Carrying a lower bound's operators from one molecule to another: two Be–Be σ bonds and two empty orbitals of Be₄ as a flat ring with equal angles and spacing 2.15 Å

Be₄, as a flat ring with equal angles and spacing 2.15 Å. We keep 4 electrons in 6 delocalized RHF/6-31G orbitals, named by their main parts, and freeze the other 12. Filled in the mean field: 1 = σ(Be1–Be2) + σ(Be2–Be3), 2 = σ(Be1–Be2) − σ(Be2–Be3). Empty: 3 = p(Be1) + p(Be2), 4 = p(Be1) − p(Be2), 5 = σ*(Be1–Be2) + σ*(Be2–Be3), 6 = σ*(Be1–Be2) − σ*(Be2–Be3).

Let a_p and b_p remove an up and a down electron from orbital p, and E_pq = a_p†a_q + b_p†b_q. Then H = Σ h_pq E_pq + ½ Σ (pq|rs) (E_pq E_rs − δ_qr E_ps) is defined by these rounded integrals, with h_pq = h_qp and (pq|rs) = (qp|rs) = (rs|pq). Any others are set to zero. That can drop small repulsion integrals, apart from their mean field, which we add to h. With that and the rounding, this H is only a model of the active space. Energies are in millihartree.
h11 = −1271, h22 = −1104, h33 = −941, h44 = −822, h55 = −755, h66 = −750, h16 = 94, h25 = 55, h34 = 115
(11|11) = 340, (11|22) = 313, (11|33) = 283, (11|44) = 280, (11|55) = 316, (11|66) = 328, (22|22) = 312, (22|33) = 262, (22|44) = 261, (22|55) = 308, (22|66) = 307, (33|33) = 294, (33|44) = 292, (33|55) = 269, (33|66) = 280, (44|44) = 301, (44|55) = 274, (44|66) = 282, (55|55) = 333, (55|66) = 313, (66|66) = 335
(12|12) = 87, (13|13) = 40, (14|14) = 24, (15|15) = 30, (16|16) = 53, (23|23) = 18, (24|24) = 11, (25|25) = 56, (26|26) = 42, (34|34) = 90, (35|35) = 10, (36|36) = 22, (45|45) = 13, (46|46) = 32, (56|56) = 68
(11|16) = −36, (11|25) = −21, (11|34) = −42, (22|16) = −11, (22|25) = −10, (22|34) = −23, (33|12) = 37, (33|15) = 12, (33|16) = −25, (33|25) = −11, (33|26) = 25, (33|56) = 36, (44|12) = 28, (44|15) = 16, (44|16) = −27, (44|25) = −15, (44|26) = 26, (44|56) = 32, (55|16) = −29, (55|25) = −34, (55|34) = −39, (66|16) = −24, (66|25) = −3, (66|34) = −28
(12|15) = 3, (12|26) = 36, (12|34) = 33, (12|56) = 71, (13|14) = −19, (13|23) = 15, (13|24) = 11, (13|35) = 6, (13|36) = −13, (13|45) = 8, (13|46) = 33, (14|23) = 4, (14|35) = 3, (14|36) = 22, (14|45) = 5, (14|46) = −17, (15|26) = 28, (15|34) = 14, (15|56) = 9, (16|25) = 45, (16|34) = 46, (23|24) = 4, (23|35) = 2, (23|36) = 5, (23|45) = 13, (23|46) = 12, (24|35) = 10, (24|36) = 4, (24|46) = 11, (25|34) = 44, (26|34) = 25, (26|56) = 37, (34|56) = 34, (35|36) = 5, (35|46) = 7, (36|45) = 6, (36|46) = −12, (45|46) = 7

E₀ is the lowest energy of this finite-basis H for 4 electrons with total spin 0. ⟨H⟩ is linear in the moments γ_pq = ⟨E_pq⟩ and Γ(pq|rs) = ⟨E_pq E_rs⟩ − δ_qr γ_ps, the spin-free one- and two-electron reduced density matrices (RDMs). As H is real, we can take the state to be real, with γ_pq = γ_qp and Γ(pq|rs) = Γ(rs|pq) = Γ(qp|sr). Minimizing ⟨H⟩ over all values of the moments that meet a chosen set of necessary conditions is a semidefinite program, and gives a lower bound (the variational 2-RDM method, or bootstrap).

Our operators are the excitations E_pq, the triplet excitations M_pq = √6 b_p†a_q, the singlet pairs S_pq = b_q a_p + b_p a_q, the triplet pairs T_pq = √6 a_q a_p, the hole pairs S† and T†, and c_p = √2 a_p and c†. The square roots only clear fractions. Averaging a state over all directions of its spin leaves γ and Γ unchanged, so we always do so, for trial states too. Then γ and Γ determine the averages of our operators' products. Normal ordering gives
⟨E_pq†E_rs⟩ = δ_pr γ_qs + Γ(qp|rs)
⟨S_pq†S_rs⟩ = Γ(pr|qs) + Γ(ps|qr)
⟨T_pq†T_rs⟩ = Γ(pr|qs) − Γ(ps|qr)
For holes, add 2δ_pq w_rs + 2δ_rs w_pq − δ_ps w_rq − δ_rq w_ps to each Γ(pq|rs), where w = δ − γ.

The N-representability conditions that we impose are:
- Sum rules, two for the number of electrons and one for the total spin: Σ γ_pp = 4, Σ_r Γ(pq|rr) = 3γ_pq and Σ_r Γ(pr|rq) = 0.
- Box bounds: 0 ≤ γ_pp ≤ 2, 0 ≤ Γ(pp|qq) ≤ 4, and any other γ is within ±1 and Γ within ±2.
- ⟨A†A⟩ ≥ 0 for each single operator A above.
- The square O†O has ⟨O†O⟩ ≥ 0 for every real combination O of the operators in a chosen basis, so that their moment matrix ⟨A†B⟩ is positive semidefinite. It has a block for each type of operator, and the constant 1 counts as type E. Complete blocks give the P (S, T), Q (S†, T†) and G (E, M) conditions.

This H is small enough to diagonalize, so we do that first. To make a trial state, we take the main kets of the exact lowest state, and optimize and round their amplitudes. This trial state, which we don't normalize, gives an upper bound. In its kets, pq creates the singlet pair a_p†b_q† + a_q†b_p†, and pp creates a_p†b_p†.
ψ = 200|11 22⟩ − 14|22 33⟩ − 13|11 55⟩ − 10|11 66⟩ − 9|11 33⟩ − 9|22 66⟩ + 7|12 33⟩ + 7|12 56⟩ + 6|22 34⟩ − 6|22 55⟩ − 5|22 44⟩ − 3|11 34⟩ − 3|16 25⟩ − 2|13 24⟩ + 2|55 66⟩ + |12 34⟩
Its energy is U ≈ −3042.831, and its correlation energy, counted from its first ket, is 23. The orbitals hold 1.97, 1.97, 0.02, 0.00, 0.02 and 0.02 electrons. By the gap we mean U minus the lower bound, and by a gain or loss a rise or fall of the lower bound. We also solve with complete blocks beforehand, and use that bound and E₀ to judge our progress and decide when to stop.

We start from 36 operators, and add 29 by a quick search that, after each solve, takes the candidate with the highest estimated gain per operator. That gives this basis:
Complete blocks: S†, T†
Block E: E12, E15, E16, E21, E25, E26, E33, E34, E43, E44, E55, E61, E62, E65
Block M: M35, M46
Block S: all but S11, S12, S13, S14, S15, S23, S24 and S26
The bound is then −3206.8.

At each step we look for single operators or small groups that would rule out the current minimizer, and shortlist them, mainly by cheap estimates that use ψ. We try each candidate by solving again, and keep the one that raises the bound most per operator. Those that we show or work through are picked afterwards: the winner, and a sample that favours large gains and violations. Choices are made before rounding, and ties or very near ties are broken arbitrarily. Gains, losses and computed bounds follow from the rounded gaps, so a very small gain or loss shows as zero. Moments, matrix entries, weights and other diagnostics are each rounded from unrounded values, so they can disagree in the last digits, or show as zero when small. Numbers are computed in floating point unless they are called proved. Proved bounds are rounded outwards, and the windows between them come from the printed numbers, as do percentages. By the minimizer we mean the optimal moments, taken near their analytic centre if they aren't unique.

The dual solution is a certificate: it writes ⟨H⟩ as the bound plus nonnegative terms, such as weighted squares. A term's slack is its value in ψ, so the slacks add up to the gap and show where the bound, or ψ, falls short. In a tight certificate, an operator's square can therefore have a large weight only if the operator nearly annihilates ψ. A certificate's split into squares isn't unique, so squares that we quote in different places can come from different splits. If a square averages to −v at the minimizer, forcing it up to zero should raise the bound by about kv²/2, where k is its stiffness. A new operator often gains more than that, since it allows other squares too. One extra solve gives the stiffness of every square: 1/k = gᵀ(∇²Φ)⁻¹g, where g is the gradient of that average with respect to the independent moments, and Φ = −μ Σ log det is the interior-point solver's barrier, summed over the blocks and scalar inequalities, at the central path's point with μ = gap/200.

Step 1. The gap is 164.0. We try 30 candidates, and show 10.
Slack in each block or other part of the certificate, leaving out any that rounds to zero: single operators 2, E 17, S 9, S† 108, T† 28.
Terms with most slack, taking at most one from each block: the square of S14† + 0.55 S36† + 0.48 S24† + 0.28 S35† + … with weight 54 has 42; the square of T16† + 0.73 T26† + 0.71 T34† + 0.64 T12† + … with weight 7.7 has 24; the square of E25 + 0.87 E65 + 0.74 E43 + 0.67 E34 + … with weight 44 has 10.
(a) The minimizer has Γ(13|46) = −0.65 (0.00 in ψ; coefficient 66 in ⟨H⟩, counting every term with this moment), Γ(11|44) = 0.04, Γ(14|41) = 0.04, Γ(16|43) = 0.00, Γ(33|66) = 0.01 and Γ(36|63) = −0.01. For O = S36 + 0.9 S14,
⟨O†O⟩ = [Γ(33|66) + Γ(36|63)] + 0.81[Γ(11|44) + Γ(14|41)] + 1.8[Γ(13|46) + Γ(16|43)] = 0.00 + 0.06 − 1.17 = −1.11, against less than 0.01 in ψ.
Adding S14 would give the enlarged matrix the lowest eigenvalue −0.65, whose eigenvector's square has stiffness 350, which suggests a gain of 74. It gains 31.5.
(b) The minimizer has Γ(16|25) = −0.43 (−0.13 in ψ; coefficient 90 in ⟨H⟩) and Γ(25|25) = −0.43 (−0.13 in ψ; coefficient 56 in ⟨H⟩). For A = E16, B = E25, C = E52 and D = E61,
⟨A†A⟩ = γ66 + Γ(16|61) = 0.03
⟨A†B⟩ = Γ(16|52) = 0.05, ⟨B†B⟩ = γ55 + Γ(25|52) = 0.21
⟨A†C⟩ = Γ(16|25) = −0.43, ⟨B†C⟩ = Γ(25|25) = −0.43, ⟨C†C⟩ = γ22 + Γ(25|52) = 1.69
⟨A†D⟩ = Γ(16|16) = −0.22, ⟨B†D⟩ = Γ(16|25) = −0.43, ⟨C†D⟩ = Γ(16|52) = 0.05, ⟨D†D⟩ = γ11 + Γ(16|61) = 1.75
So O = A + 0.6B + 0.4C + 0.2D has ⟨O†O⟩ = −0.23, against 0.20 in ψ.
Adding E52 would give eigenvalue −0.19 and stiffness 520, so we expect 9.4. It gains 14.4.
Gains from other candidates: E56 → 14.1; M16 and M34 → 22.4; M23 → 2.0; M24 → 3.7; M36 → 1.9; S26 → 16.2; T16, T26 and T34 → 16.9; T26 and T34 → 7.2.
We keep S14. Since S14 takes an electron from the nearly empty p(Be1) − p(Be2), it nearly annihilates ψ, and its square averages to only 0.0005 there. The new certificate has S14 in the square of S14 + 0.68 S36 + 0.2 S35 + …, with weight 45, and its cross terms with S14 supply 61 of the coefficient 66 of Γ(13|46) in ⟨H⟩.

Step 2. The gap is 132.5. We try 27 candidates, and show 10.
The off-diagonal moments that lower the minimizer's energy most, relative to ψ, are Γ(26|65) = −0.47 (0.00 in ψ; coefficient 74 in ⟨H⟩), Γ(13|64) = −0.51 (0.00 in ψ; coefficient 66 in ⟨H⟩) and Γ(16|25) = −0.47 (−0.13 in ψ; coefficient 90 in ⟨H⟩).
add | lowest eigenvector of the enlarged matrix | eigenvalue −v | eigenvector's square in ψ | k | kv²/2 | gain
E56 | 0.7 E56 + 0.7 E26 + 0.2 E16 + 0.1 E12 + … | −0.48 | 0.013 | 94 | 11 | 16.4
M24 | 0.7 M24 − 0.7 M46 + … | −1.2 | 0.03 | 9.4 | 6.8 | 4.6
M24, M36, M53 | 0.7 M24 − 0.5 M46 − 0.4 M36 − 0.3 M53 + … | −2.0 | 0.02 | 10 | 20 | 22.2
M25, M26, M34 | 0.7 M34 − 0.6 M26 − 0.4 M25 | −1.6 | 0.02 | 26 | 33 | 19.5
M25, M34, M66 | 0.6 M25 − 0.6 M34 − 0.5 M66 | −1.5 | 0.02 | 18 | 20 | 20.6
M36 | 0.7 M46 − 0.7 M36 + … | −0.38 | 0.050 | 30 | 2.2 | 2.6
S11 | 0.5 S44 + 0.5 S66 − 0.4 S34 + 0.2 S11 + … | −0.20 | 0.094 | 150 | 3.0 | 6.5
S24 | 0.7 S24 + 0.5 S36 + 0.5 S35 − 0.2 S45 + … | −0.86 | 0.002 | 240 | 89 | 28.6
S26 | 0.7 S26 + 0.6 S44 + 0.2 S56 + 0.2 S34 + … | −1.0 | 0.01 | 49 | 25 | 21.5
T16, T26, T34 | 0.7 T34 + 0.6 T26 + 0.3 T16 | −2.1 | 0.01 | 11 | 24 | 15.5
We keep S24. Since S24 takes an electron from the nearly empty p(Be1) − p(Be2), it nearly annihilates ψ, and its square averages to only 0.0042 there. The new certificate has S24 in the square of S24 + 0.63 S36 + 0.56 S35 + 0.43 S14 + …, with weight 20, and its cross terms with S24 supply 23 of the coefficient 26 of Γ(23|45) in ⟨H⟩.

In tables, O combines the new operators, and perhaps some already in the basis, so that its square has a negative average at the minimizer.

Steps 3 to 22, showing only what we keep:
step | gap | add | O | ⟨O†O⟩ | in ψ | gain
3 | 103.9 | S26 | S26 + 0.9 S44 | −1.2 | 0.01 | 17.2
4 | 86.7 | S13 | S46 + 0.8 S13 | −0.72 | 0.005 | 14.4
5 | 72.3 | E52 | E16 + 0.8 E25 + 0.3 E52 + 0.2 E61 | −0.20 | 0.089 | 11.3
6 | 61.0 | S23 | S45 + 0.8 S23 | −0.75 | 0.009 | 9.9
7 | 51.1 | M13 | M46 + 0.7 M13 | −0.60 | 0.070 | 6.7
8 | 44.4 | S11 | S44 + 0.6 S33 + 0.2 S11 | −0.11 | 0.076 | 5.8
9 | 38.6 | S12 | S56 + 0.2 S12 | −0.10 | 0.026 | 7.1
10 | 31.5 | S15 | S15 + S44 | −0.46 | 0.011 | 2.7
11 | 28.78 | E66 | E34 + E66 | −0.30 | 0.032 | 2.81
12 | 25.97 | M23 | M46 + 0.9 M23 | −0.37 | 0.067 | 1.75
13 | 24.22 | M64 | M35 + M64 | −3.3 | 0.05 | 1.83
14 | 22.39 | M45 | M45 + 0.6 M13 + 0.5 M23 | −0.30 | 0.086 | 1.74
15 | 20.65 | T12, T34 | T34 + 0.2 T12 | −0.16 | 0.21 | 4.03
16 | 16.62 | T15, T16, T26 | T34 + 0.7 T15 + 0.7 T26 + 0.5 T16 | −0.67 | 0.007 | 3.74
17 | 12.88 | T25 | T25 + 0.9 T34 | −0.27 | 0.013 | 1.97
18 | 10.91 | E51 | E15 + E26 + 0.1 E51 + 0.1 E62 | −0.020 | 0.0069 | 1.02
19 | 9.89 | E13, E14, E24, E31 | E24 + 0.8 E13 − 0.7 E14 + 0.3 E31 | −0.17 | 0.086 | 2.34
20 | 7.55 | E32 | E13 + 0.1 E31 + 0.1 E32 | −0.0091 | 0.013 | 0.69
21 | 6.86 | E41 | E13 − 0.9 E14 + 0.1 E31 + 0.1 E32 − 0.1 E41 | −0.018 | 0.014 | 0.62
22 | 6.24 | E56 | E34 + 0.7 E56 + 0.5 E12 + 0.3 E33 | −0.017 | 0.010 | 0.42

With 28 operators added, the gap is 5.82. We stop here to keep the program small. The gap misses our target of 3.75 by a factor of about 1.55, so we loosen our target for the next molecule by that factor. We try removing each operator in turn, and drop 29 that add little. We keep these, with a gap of 5.95:
Complete blocks: S
Block E: all but the constant, E11, E22, E23, E35, E36, E42, E45, E46, E53, E54, E63 and E64
Block M: M35, M64
Block S†: all but S13†, S14†, S16†, S23†, S24†, S35†, S36†, S45† and S46†
Block T: T15, T16, T25, T26, T34

The sum-of-squares certificate for the conditions that we chose, rounded to rational numbers and verified in exact arithmetic, proves E₀ ≥ −3048.78. These are some of its main squares:
weight | operator | slack
139 | E25 + 0.79 E16 + 0.23 E43 + 0.2 E34 + … | 0.4
98 | S56 + 0.12 S26 + 0.1 S12 + 0.08 S34 + … | 0.1
43 | S66 + 0.31 S55 + 0.2 S44 + 0.18 S16 + … | 0.2
36 | S11† + 0.45 S22† − 0.17 S25† − 0.13 S15† + … | 0.4
To see why S56 and S12 go together, note that S56|12 56⟩ = −2 S12|11 22⟩ and S56|16 25⟩ = S12|11 22⟩. In ψ, |12 56⟩, |16 25⟩ and |11 22⟩ have amplitudes 7, −3 and 200, so they cancel in S56 + 0.085 S12. Its square averages to 0.00005 in ψ, against 0.014 for S56 alone.

With the trial state, we have proved −3048.78 ≤ E₀ ≤ −3042.83, a window of 5.95, or 26% of ψ's correlation energy. Our earlier diagonalization gave E₀ ≈ −3043.26, so the lower bound is off by 5.52 and the upper by 0.43.

The next molecule: The molecule CaHLi (SMILES [Li][CaH]), with its Li–Ca–H angle set to 140°. It lies in the xy plane. Bond lengths in Å: Li–Ca 2.74; Ca–H 2.01. We keep 4 electrons in 6 delocalized RHF/def2-SVP orbitals, named by their main parts, and freeze the other 20. Filled in the mean field: 1 = σ(Li–Ca), 2 = σ(Ca–H). Empty: 3 = pz(Li), 4 = p(Li), 5 = σ*(Ca–H) + σ*(Li–Ca), 6 = σ*(Ca–H) − σ*(Li–Ca). We choose molecules whose active orbitals, when localized, have the same pattern of σ and π bonds, if any. We number each one's orbitals to match the last as well as we can, by their integrals and mean-field density, and carry each operator over by those numbers. H now has these integrals:
h11 = −775, h22 = −1105, h33 = −543, h44 = −554, h55 = −571, h66 = −560, h12 = 63, h14 = −18, h15 = −39, h16 = −35, h24 = 12, h25 = 107, h26 = 8, h45 = −42, h46 = −15, h56 = −77
(11|11) = 238, (11|22) = 176, (11|33) = 220, (11|44) = 219, (11|55) = 169, (11|66) = 216, (22|22) = 450, (22|33) = 121, (22|44) = 127, (22|55) = 330, (22|66) = 186, (33|33) = 271, (33|44) = 234, (33|55) = 126, (33|66) = 196, (44|44) = 262, (44|55) = 133, (44|66) = 196, (55|55) = 278, (55|66) = 176, (66|66) = 213
(12|12) = 30, (13|13) = 38, (14|14) = 38, (15|15) = 13, (16|16) = 31, (24|24) = 3, (25|25) = 68, (26|26) = 12, (34|34) = 16, (35|35) = 2, (36|36) = 19, (45|45) = 11, (46|46) = 19, (56|56) = 16
(11|12) = 17, (11|14) = −6, (11|15) = −10, (11|16) = −17, (11|24) = −3, (11|25) = −13, (11|26) = 3, (11|45) = −6, (11|46) = 2, (11|56) = 2, (22|12) = −81, (22|14) = 14, (22|15) = 39, (22|16) = 32, (22|24) = −12, (22|25) = −97, (22|26) = −25, (22|45) = 32, (22|46) = 7, (22|56) = 46, (33|12) = 24, (33|14) = −4, (33|15) = −7, (33|16) = −41, (33|25) = −2, (33|45) = −21, (33|46) = −3, (44|12) = 23, (44|14) = −6, (44|15) = −7, (44|16) = −39, (44|24) = −2, (44|25) = −3, (44|45) = −24, (44|46) = −4, (55|12) = −46, (55|14) = 4, (55|15) = 23, (55|16) = 24, (55|24) = −7, (55|25) = −61, (55|26) = −15, (55|45) = 24, (55|46) = 7, (55|56) = 26, (66|12) = 10, (66|14) = 3, (66|15) = −6, (66|16) = −5, (66|25) = −6, (66|26) = 8, (66|56) = 8
(12|14) = −6, (12|15) = −16, (12|16) = −11, (12|24) = 3, (12|25) = 30, (12|26) = 11, (12|45) = −9, (12|56) = −13, (13|23) = 7, (13|36) = −25, (14|15) = 2, (14|24) = 7, (14|25) = −2, (14|45) = 2, (14|46) = −23, (14|56) = 12, (15|16) = 2, (15|24) = −2, (15|25) = −19, (15|26) = −7, (15|45) = 2, (15|46) = 3, (15|56) = 10, (16|25) = −5, (16|26) = 5, (16|45) = 13, (16|46) = 4, (16|56) = 2, (23|36) = −4, (24|25) = 9, (24|26) = 2, (24|46) = −4, (25|26) = 17, (25|45) = −7, (25|56) = −15, (34|35) = −3, (45|56) = 4, (46|56) = −3

As before, we first diagonalize H, solve with complete blocks, and make a trial state:
ψ = 500|11 22⟩ − 55|22 44⟩ − 53|22 33⟩ − 39|11 55⟩ − 27|22 66⟩ − 13|12 55⟩ − 12|11 56⟩ − 11|16 22⟩ + 8|12 33⟩ + 8|12 44⟩ − 7|11 66⟩ − 6|11 45⟩ − 6|12 56⟩ − 6|22 55⟩ + 5|44 55⟩ + 4|11 25⟩ + 4|12 66⟩ + 4|33 55⟩ − 3|22 45⟩ + 3|55 66⟩ − 2|11 46⟩ − 2|12 45⟩ − 2|16 25⟩ + |44 56⟩
Its energy is U ≈ −2446.422, and its correlation energy, counted from its first ket, is 18.4. The orbitals hold 1.94, 1.98, 0.02, 0.02, 0.02 and 0.01 electrons, each rounded separately.

With the same 64 operators, the bound is −2604.9 and the gap is 158.5. This is what removing some of them would lose, for the last H and for this one:
operator | loss before | loss now
E24 | 2.21 | 119.0
E31 | 2.79 | 0.8
E55 | 47.7 | 10.1
M64 | 3.95 | 0.0
S56 | 32.9 | 30.5
S26† | 0.92 | 21.9
S33† | 1.83 | 1.2
S56† | 0.77 | 2.5
T16 | 45.4 | 0.3
T34 | 107.9 | 0.0

Steps 1 and 2, showing only what we keep:
step | gap | add | O | ⟨O†O⟩ | in ψ | gain
1 | 158.5 | E54 | E54 − E56 | −3.9 | 0.03 | 147.1
2 | 11.42 | S24† | S12† + S24† | −0.20 | 0.023 | 3.83

Step 3. The gap is 7.59. We try 29 candidates, and show 10.
Terms with most slack: the square of S55 + 0.94 S45 + 0.69 S56 + 0.64 S15 + … with weight 19 has 1.6; the square of E16 − 0.6 E33 + 0.53 E54 + 0.42 E66 + … with weight 39 has 1.6.
(a) The minimizer has Γ(24|25) = −0.19 (−0.02 in ψ; coefficient 18 in ⟨H⟩) and Γ(22|22) = 1.91 (1.98 in ψ). For A = S22†, B = S45† and C = S55†,
⟨A†A⟩ = 4 − 4γ22 + 2Γ(22|22) = 0.044
⟨A†B⟩ = 2Γ(24|25) = −0.39, ⟨B†B⟩ = 2 − γ44 − γ55 + Γ(44|55) + Γ(45|54) = 1.94
⟨A†C⟩ = 2Γ(25|25) = −0.35, ⟨B†C⟩ = −2γ45 + 2Γ(45|55) = 0.00, ⟨C†C⟩ = 4 − 4γ55 + 2Γ(55|55) = 3.89
So O = A + 0.2B + 0.1C has ⟨O†O⟩ = −0.066, against 0.068 in ψ.
Adding S45† would give eigenvalue −0.079 and stiffness 320, so we expect 1.0. It gains 2.20.
(b) The minimizer has Γ(33|45) = 0.05 (0.00 in ψ; coefficient −42 in ⟨H⟩). For A = E45, B = E33, C = E54 and D = E55,
⟨A†A⟩ = γ55 + Γ(45|54) = 0.035
⟨A†B⟩ = Γ(33|45) = 0.053, ⟨B†B⟩ = γ33 + Γ(33|33) = 0.079
⟨A†C⟩ = Γ(45|45) = 0.001, ⟨B†C⟩ = Γ(33|45) = 0.053, ⟨C†C⟩ = γ44 + Γ(45|54) = 0.065
⟨A†D⟩ = Γ(45|55) = 0.019, ⟨B†D⟩ = Γ(33|55) = 0.010, ⟨C†D⟩ = γ45 + Γ(45|55) = 0.037, ⟨D†D⟩ = γ55 + Γ(55|55) = 0.06
So O = A − 0.9B + 0.8C − 0.5D has ⟨O†O⟩ = −0.054, against 0.073 in ψ.
Adding E45 would give eigenvalue −0.035 and stiffness 880, so we expect 0.54. It gains 0.80.
Gains from other candidates: E35 → 0.13; E42 → 0.71; M21 and M26 → 0.48; S16† → 0.64; T13 → 0.07; T24 → 0.31; T35 → 1.43; T36 → 0.23.
We keep S45†.

Step 4. The gap is 5.39. We try 30 candidates, and show 12.
Slack by part: E 2.8, S 1.4, S† 1.0, T 0.2.
Terms with most slack: the square of E16 − 0.62 E33 + 0.6 E54 + 0.44 E66 + … with weight 31 has 1.5; the square of S55 + 0.78 S56 + 0.73 S16 + 0.67 S15 + … with weight 14 has 0.6; the square of S12† + 0.98 S26† + 0.78 S11† + 0.66 S25† + … with weight 17 has 0.5.
(a) The minimizer has Γ(33|46) = 0.05 (0.00 in ψ; coefficient −6 in ⟨H⟩), Γ(34|63) = −0.05 (0.00 in ψ; coefficient 0 in ⟨H⟩), Γ(33|44) = 0.00, Γ(33|66) = 0.00, Γ(34|43) = 0.00 and Γ(36|63) = 0.00. For O = T34 − T36,
⟨O†O⟩ = [Γ(33|44) − Γ(34|43)] + [Γ(33|66) − Γ(36|63)] − 2[Γ(33|46) − Γ(34|63)] = 0.000 + 0.000 − 0.200 = −0.200, against 0 in ψ.
Adding T36 would give eigenvalue −0.10 and stiffness 29, so we expect 0.15. It gains 0.28.
(b) The minimizer has Γ(33|45) = 0.05 (0.00 in ψ; coefficient −42 in ⟨H⟩), Γ(34|53) = −0.05 (0.00 in ψ; coefficient −6 in ⟨H⟩), Γ(33|55) = 0.01 and Γ(35|53) = 0.00. For O = T34 − 0.9 T35,
⟨O†O⟩ = [Γ(33|44) − Γ(34|43)] + 0.81[Γ(33|55) − Γ(35|53)] − 1.8[Γ(33|45) − Γ(34|53)] = 0.000 + 0.008 − 0.180 = −0.172, against less than 0.001 in ψ.
Adding T35 would give eigenvalue −0.10 and stiffness 220, so we expect 1.1. It gains 1.29.
Gains from other candidates: the constant → 0.73; E11 and E22 → 2.25; E11, E22 and E46 → 2.54; E45 → 0.78; E46 → 0.73; E64 → 0.30; M33 and M46 → 0.24; S16† → 0.39; T14 → 0.05; T46 → 0.07.
We keep T35. The new certificate has T35 in the square of T34 − 0.22 T35, with weight 46, and its cross terms with T35 supply −21 of the coefficient −42 of Γ(33|45) in ⟨H⟩.

Step 5. The gap is 4.10. We try 29 candidates, and show 12.
(a) The minimizer has Γ(33|46) = 0.05 (0.00 in ψ; coefficient −6 in ⟨H⟩), Γ(34|63) = −0.04 (0.00 in ψ; coefficient 0 in ⟨H⟩), Γ(33|44) = 0.00, Γ(33|66) = 0.00, Γ(34|43) = 0.00 and Γ(36|63) = 0.00. For O = T34 − T36,
⟨O†O⟩ = [Γ(33|44) − Γ(34|43)] + [Γ(33|66) − Γ(36|63)] − 2[Γ(33|46) − Γ(34|63)] = 0.000 + 0.000 − 0.180 = −0.180, against 0 in ψ.
Adding T36 would give eigenvalue −0.089 and stiffness 28, so we expect 0.11. It gains 0.21.
(b) The minimizer has Γ(33|46) = 0.045 (0.00 in ψ; coefficient −6 in ⟨H⟩), Γ(46|64) = −0.015 (0.000 in ψ; coefficient 19 in ⟨H⟩), γ33 = 0.03, γ66 = 0.019 and Γ(33|33) = 0.03. For O = E46 − 0.5 E33,
⟨O†O⟩ = [γ66 + Γ(46|64)] + 0.25[γ33 + Γ(33|33)] − Γ(33|46) = 0.004 + 0.015 − 0.045 = −0.026, against 0.020 in ψ.
Adding E46 would give eigenvalue −0.042 and stiffness 110, so we expect 0.10. It gains 0.32.
(c) The minimizer has Γ(16|22) = −0.26 (−0.08 in ψ; coefficient 64 in ⟨H⟩). For A = E16, B = E22, C = E11 and D = E61,
⟨A†A⟩ = γ66 + Γ(16|61) = 0.023
⟨A†B⟩ = Γ(16|22) = −0.258, ⟨B†B⟩ = γ22 + Γ(22|22) = 3.90
⟨A†C⟩ = γ16 + Γ(11|16) = −0.200, ⟨B†C⟩ = Γ(11|22) = 3.811, ⟨C†C⟩ = γ11 + Γ(11|11) = 3.82
⟨A†D⟩ = Γ(16|16) = −0.13, ⟨B†D⟩ = Γ(16|22) = −0.26, ⟨C†D⟩ = Γ(11|16) = −0.10, ⟨D†D⟩ = γ11 + Γ(16|61) = 1.92
So O = A + 0.5B − 0.4C + 0.1D has ⟨O†O⟩ = −0.038, against 0.056 in ψ.
Adding E11 and E22 would give eigenvalue −0.062 and stiffness 180, so we expect 0.35. They gain 1.73, and separately they gain 0.46 and 0.82.
Gains from other candidates: E22 → 0.82; E23 → 0.02; E36 → 0.08; M12, M21 and M26 → 0.26; M21 and M26 → 0.17; M33 → 0.06; S14† → 0.19; S16† → 0.55; T12 → 0.12.
We keep E11 and E22. The sum E22 + E55 counts the electrons in σ(Ca–H) and orbital 5 together, and that number fluctuates much less than its parts: its variance is 0.0053 in ψ, against 0.033 for E22 alone. The new certificate has E22 in the square of E25 − 0.95 E16 − 0.43 E15 − 0.36 E22 − 0.31 E55 + …, with weight 42.

With 6 operators added, the gap is 2.374. We stop here, because the gap meets our loosened target of 2.484, though it misses the original one of 1.603. Complete blocks would leave 0.563. We try removing each operator in turn, and drop E13, E31, E32, E34, E43, M35, M64 and S34†, which add little. The gap is then 2.375.

The sum-of-squares certificate for the conditions that we chose, rounded to rational numbers and verified in exact arithmetic, proves E₀ ≥ −2448.797. These are some of its main squares:
weight | operator | slack
115 | E25 − 0.39 E15 + 0.13 E44 − 0.13 E22 + … | 0.13
80 | S22† − 0.52 S12† − 0.35 S25† − 0.13 S26† + … | 0.13
61 | S33 − 0.2 S16 + 0.12 S11 + 0.07 S66 + … | 0.03
42 | S44 − 0.32 S45 − 0.27 S16 + 0.11 S11 + … | 0.04
Note that S33|22 33⟩ = S11|11 22⟩. These kets have amplitudes −53 and 500 in ψ, so they cancel in S33 + 0.11 S11. Its square averages to 0.0021 in ψ, against 0.045 for S33 alone.

With the trial state, we have proved −2448.797 ≤ E₀ ≤ −2446.421, a window of 2.376, or 13% of ψ's correlation energy. Our earlier diagonalization gave E₀ ≈ −2446.612, so the lower bound is off by 2.185 and the upper by 0.191.

Here is a summary, with the gap that each H has if we give it the final basis, or complete blocks:
molecule | gap at first | added | dropped | kept | gap then | with the final basis | with complete blocks
1 | 164.0 | 28 | 29 | 64 | 5.95 | 1183 | 1.626
2 | 158.5 | 6 | 8 | 62 | 2.375 | 2.375 | 0.563